An acceptor in a spherical valence band without spin–orbit coupling in an exchange field

The Luttinger parameters are γ₁ = 1 and γ₂ = γ₃ = 0.3. With spin-1 matrices J, in effective atomic units, H = 1.1p² − 0.9(p·J)² − J_z − 1/r. Enclose E, the lowest level with F_z = L_z + J_z = 0 and even parity, in the 3D continuum.

Bounds are rounded outwards (lower ones down, upper ones up). Gaps and percentages come from the printed numbers.

The bands' inverse masses are 0.4 and 2.2. At p = 0 the states J_z = 1, 0, −1 have energies −1, 0 and 1, so the lowest edge is E₀ = −1. The kinetic energy is ½p·Gp for a 9×9 matrix G, whose symmetric choice has eigenvalues −0.5 (×3), 1.3 (×5) and 4. The momenta commute, so 0.9iε_abc J_c can be added to G_ab for free, which makes them 0.4 (×8) and 5.8.

The kinetic energy is at least 0.2p², and the sector's lowest Coulomb level has n = 1, so E ≥ −1/(2·0.4·1²) − 1 ≥ −2.25000. From above, the trial function e^(−λr) with nℓ, m, spin = 1s, 0, 0 has ⟨H⟩ = 0.5λ² − λ, and λ = 1 gives E ≤ −0.5.

To prove E ≥ ε, show that H − ε has no negative eigenvalue. For a share t of the kinetic energy, write H − ε = [t(p² + λ²)/2 − 1/r] + W. The bracket is diagonal in the Sturmians, which are Coulomb functions with the common exponent λ and ⟨1/r⟩ = 1. Its entries are tλn − 1, with n = radial nodes + ℓ + 1, so only the first few are negative. W is a sum of squares ‖Xψ‖². Projecting each Xψ on a few Sturmians can only lower it, and leaves a finite matrix (Bazley–Fox).

Take t = 0.39, λ = 2.2 and ε = −1.94381, so that W = ½p·(G − 0.39)p + diag(0.00001, 1.00001, 2.00001). Drop the last term, which is positive. Let c₁ to c₁₀ be ψ's coefficients on (nℓ, m, spin) = (1s, 0, 0), (2s, 0, 0), (3s, 0, 0), (3d, 1, −1), (3d, 0, 0), (3d, −1, 1), (4s, 0, 0), (4d, 1, −1), (4d, 0, 0), (4d, −1, 1). The bracket is nonnegative on all others, and on these it gives
  −0.142c₁² + 0.716c₂² + 1.574c₃² + 1.574c₄² + 1.574c₅² + 1.574c₆² + 2.432c₇² + 2.432c₈² + 2.432c₉² + 2.432c₁₀².
Projected on n ≤ 3, the term in p·(G − t)p adds
  0.6039(c₁ + (√2/3)c₂ − (√3/3)c₃ + (60√2/61)c₄ − (40√6/61)c₅ + (60√2/61)c₆ − (1/3)c₇ + (20√3/61)c₈ − (40/61)c₉ + (20√3/61)c₁₀)²
  + 0.6710(c₂ − (√2/2)c₇ + (30√6/61)c₈ − (60√2/61)c₉ + (30√6/61)c₁₀)²
  + 0.03268(c₄ − 0.6882c₅ + 0.5960c₆ + (√6/6)c₈ − 0.2810c₉ + 0.2433c₁₀)²
  + 0.02369(c₅ − 0.3835c₆ + (√6/6)c₉ − 0.1566c₁₀)²
  + 0.01758(c₆ + (√6/6)c₁₀)²
  + 0.02723(c₈ − 0.6882c₉ + 0.5960c₁₀)²
  + 0.01974(c₉ − 0.3835c₁₀)²
  + 0.01465(c₁₀)².
The sum has the diagonal 0.462, 1.52, 1.78, 2.78, 3.17, 2.78, 2.83, 3.63, 4.03, 3.63. Eliminating c₁₀ down to c₁ gives the pivots 3.63, 3.51, 3.00, 2.59, 2.65, 2.43, 2.00, 1.63, 0.999, 0.025. With no negative pivots, E ≥ −1.94381.

Now every square is projected on n ≤ N + 1 and ℓ ≤ max ℓ + 1. The upper bound is Rayleigh–Ritz's on n ≤ N, with its own λ, and both are checked in interval arithmetic.
N | max ℓ | functions | λ | t | lower | upper | gap/binding | seconds, given λ
1 | 0 | 1 | 1.3 | 0.398 | −1.36 | −0.50 | 9.8 | 0.09
2 | 1 | 2 | 1.1 | 0.39 | −1.26 | −0.50 | 8.6 | 0.1
3 | 2 | 6 | 0.95 | 0.397 | −1.180 | −1.065 | 1.3 | 0.09
5 | 4 | 17 | 0.8 | 0.39 | −1.130 | −1.076 | 0.61 | 0.1
7 | 5 | 31 | 0.8 | 0.35 | −1.113 | −1.0829 | 0.34 | 0.1
10 | 6 | 64 | 0.6 | 0.398 | −1.0978 | −1.0868 | 0.12 | 0.2
14 | 7 | 104 | 0.6 | 0.398 | −1.0911 | −1.08788 | 0.037 | 0.2
20 | 8 | 200 | 0.6 | 0.398 | −1.08910 | −1.08812 | 0.011 | 0.3
28 | 10 | 358 | 0.6 | 0.398 | −1.08852 | −1.08817 | 0.0040 | 0.8
40 | 13 | 634 | 0.6 | 0.398 | −1.08831 | −1.08818 | 0.0015 | 3
The binding energy obeys 0.08818 ≤ E₀ − E ≤ 0.08831, and relative gaps use its lower end. The earlier lower bounds fall short of the best upper one by 1320% (heaviest mass) and 970% (the worked projection).

Keeping only the lowest angular momenta, at N = 20 and the same λ, with t searched afresh:
max ℓ | its weight in ψ at N = 40 (uncertified) | lower | upper
0 | 0.1436 | none found | −0.5000
2 | 0.7789 | −1.101 | −1.074
4 | 0.0737 | −1.0901 | −1.0872
6 | 0.0036 | −1.08913 | −1.08809

The best Ritz function's moments (uncertified), with the first trial's in brackets, are ⟨1/r⟩ ≈ 0.478 (1.00), ⟨r⟩ ≈ 4.66 (1.50), ⟨p²⟩ ≈ 1.08 (1.00), ⟨J_z⟩ ≈ 0.849 (0) and ⟨J_z²⟩ ≈ 0.852 (0).

Other levels, bounded the same way:
sector | level | lower | upper | level − E ≥ | ≤
F_z = 1, even | 1 | −1.742952 | −1.742892 | −0.654772 | −0.654582
F_z = 1, odd | 1 | −1.216513 | −1.216509 | −0.128333 | −0.128199
F_z = 0, odd | 1 | −1.134777 | −1.134774 | −0.046597 | −0.046464

Varying the coefficient of −J_z:
coefficient of −J_z | E₀ | binding at least | at most
0 | 0 | 0.870863 | 0.870921
0.5 | −0.5 | 0.39780 | 0.39803
1 | −1 | 0.08818 | 0.08831
2 | −2 | 0.069670 | 0.069674
4 | −4 | 0.067767 | 0.067769